Pairing of 13 active neutrons in the orbits above ⁴⁰Ca: quasi-spin bounds

Above a frozen core, the model keeps five levels (f7/2, p3/2, p1/2, f5/2, g9/2) at ε = 0, 2.1, 4, 6.5, 8.5 MeV, with room for 4, 2, 1, 3, 5 time-reversed pairs. Of the 13 neutrons, one in g9/2 stays unpaired (seniority 1), and its fixed energy 8.5 is left out. With p_j pairs in level j, and S₊ = Σ S_j₊ creating a pair in any state,
H = 4.2 p₂ + 8 p₃ + 13 p₄ + 17 p₅ − G S₊S₋, G = 1.5 MeV.
Bound the lowest energy E in this sector.

Bounds are rounded outwards (lower ones down, upper ones up), and the terms that go into them to the safe side. Gaps come from the printed numbers, unless stated otherwise.

Blocking leaves Ω = 4, 2, 1, 3, 4 places for 6 pairs. The levels are quasi-spins 2, 1, 1/2, 3/2, 2, with S_j₊S_j₋ = p_j(Ω_j − p_j + 1). The Fermi sea p = (4, 2, 0, 0, 0) gives E ≤ 8.4 − 1.5·(4·1 + 2·1) = −0.6. The total quasi-spin is ≤ 7, so its Casimir gives S₊S₋ ≤ 6·9 = 54 and E ≥ 8.4 − 1.5·54 = −72.6. The state φ that attains 54 fills each level to 3/7, and has energy (3/7)·123.4 − 81 ≤ −28.1.

Cauchy–Schwarz. With weights w = 0.29, 0.16, 0.12, 0.2, 0.23 of sum 1, S₊S₋ ≤ Σ S_j₊S_j₋/w_j, so H ≥ Σ f_j(p_j) with convex f_j:
f₁ = −(1.5/0.29) p(5 − p), increments −20.7, −10.3, 0, 10.3
f₂ = 4.2 p − (1.5/0.16) p(3 − p), increments −14.6, 4.2
f₃ = 8 p − (1.5/0.12) p(2 − p), increments −4.5
f₄ = 13 p − (1.5/0.2) p(4 − p), increments −9.5, 5.5, 20.5
f₅ = 17 p − (1.5/0.23) p(5 − p), increments −9.1, 4.0, 17.0, 30.0
The 6 smallest increments end at −4.5 (next: 0) and give p = (2, 1, 1, 1, 1), so E ≥ −31.04 − 14.55 − 4.5 − 9.5 − 9.09 ≥ −68.7.

Schur complement. The state φ draws 6 of 14 places without replacement, so its energy variance is (6·8/13)·[1762.28/14 − (123.4/14)²] ≤ 177.92. Orthogonal to φ the quasi-spin is ≤ 6, so S₊S₋ ≤ 5·8 and H ≥ 8.4 − 1.5·40 = −51.6. With φ's energy rounded down, the lower root of (−28.12 − E)(−51.6 − E) = 177.92 gives E ≥ −57.7.

Barta. No off-diagonal element of H is positive, so E is at least the least local energy Hψ/ψ of any ψ > 0. With the amplitude Π x_j^p_j on each placement of the 6 pairs, Hψ/ψ = Σ 2ε_j p_j − G[6 + (Σ p_j/x_j)(Σ (Ω_j − p_j) x_j)]. For x = 1, 0.82, 0.65, 0.54, 0.47, the five lowest of the 86 fillings p and the highest are
(4, 2, 0, 0, 0): 8.4 − 1.5·(6 + 6.44·4.15) ≥ −40.69
(4, 1, 1, 0, 0): 12.2 − 1.5·(6 + 6.758·4.32) ≥ −40.60
(0, 0, 0, 2, 4): 94 − 1.5·(6 + 12.2144·6.83) ≥ −40.14
(0, 0, 0, 3, 3): 90 − 1.5·(6 + 11.9386·6.76) ≥ −40.06
(0, 0, 1, 3, 2): 81 − 1.5·(6 + 11.3494·6.58) ≥ −40.02
(3, 0, 0, 0, 3): 51 − 1.5·(6 + 9.383·5.38) ≥ −33.73
So E ≥ −40.69.

Two-level pieces. Write H as a sum of four pieces, each with one step of the spectrum and a share of G, so that E is at least the sum of their minima. With q pairs above level k, a piece is tridiagonal in q, for two quasi-spins that Perron–Frobenius makes maximal.
k | piece | quasi-spins | q | lowest ≥
1 | 4.2 q − 0.36 S₊S₋ | 2, 5 | 2 to 6 | −4.13
2 | 3.8 q − 0.375 S₊S₋ | 3, 4 | 0 to 6 | −9.75
3 | 5 q − 0.48 S₊S₋ | 7/2, 7/2 | 0 to 6 | −14.36
4 | 4 q − 0.285 S₊S₋ | 5, 2 | 0 to 4 | −11.16
Piece 1 has diagonal (0.48, 1.8, 4.56, 8.76, 14.4) and off-diagonal −0.36·(√96, √168, √180, √120). Shifted by 4.13, its pivots are 4.61, 3.23, 1.95, 0.937, 1.9 > 0.
Piece 2 has diagonal (−2.25, −2.95, −2.15, 0.15, 3.95, 9.25, 16.05) and off-diagonal −0.375·(√48, √140, √216, √240, √200, √108). Shifted by 9.75, its pivots are 7.50, 5.90, 4.26, 2.77, 1.54, 0.709, 4.4 > 0.
Piece 4 has diagonal (−8.55, −5.69, −1.69, 3.45, 9.73) and off-diagonal −0.285·(√120, √180, √168, √96). Shifted by 11.16, its pivots are 2.61, 1.74, 1.05, 1.56, 16 > 0.
Summing all four, E ≥ −39.40.

The projected BCS state (S₁₊ + 0.81 S₂₊ + 0.67 S₃₊ + 0.52 S₄₊ + 0.44 S₅₊)⁶|blocked⟩/6! has a squared norm of about 37.8, the t⁶ coefficient of (1 + t)⁴ (1 + 0.6561 t)² (1 + 0.4489 t) (1 + 0.2704 t)³ (1 + 0.1936 t)⁴. It has ⟨p⟩ ≈ 2.60, 1.08, 0.437, 0.928, 0.955 and, from unrounded values, Σ 2ε_j⟨p_j⟩ ≤ 36.3414 and ⟨S₊S₋⟩ ≥ 48.57507, so E ≤ 36.3414 − 1.5·48.57507 ≤ −36.521. Barta's least and greatest local energies Hψ/ψ for a converged ψ > 0 (86 components, 20 ms) give −36.539 ≤ E ≤ −36.538, with ⟨p⟩ ≈ 2.60, 1.08, 0.436, 0.933, 0.942. That upper bound is a gain of 35.938 MeV on the sea, of which this projected state misses 0.047%.

The column G = 1.5 gives the gap from each lower bound above to −36.538, as a share of that gain. The other two use their own gains, and retuned, unrounded bounds.
method | G = 0.375 | G = 1.5 | G = 6 | time
Casimir | 1616% | 100% | 17% | <1 ms
Cauchy–Schwarz | 321% | 89% | 52% | 40 ms
Schur | 1507% | 59% | 0.80% | <1 ms
Barta | 215% | 12% | 0.47% | 20 ms
two-level pieces | 202% | 8.0% | 0.31% | 30 ms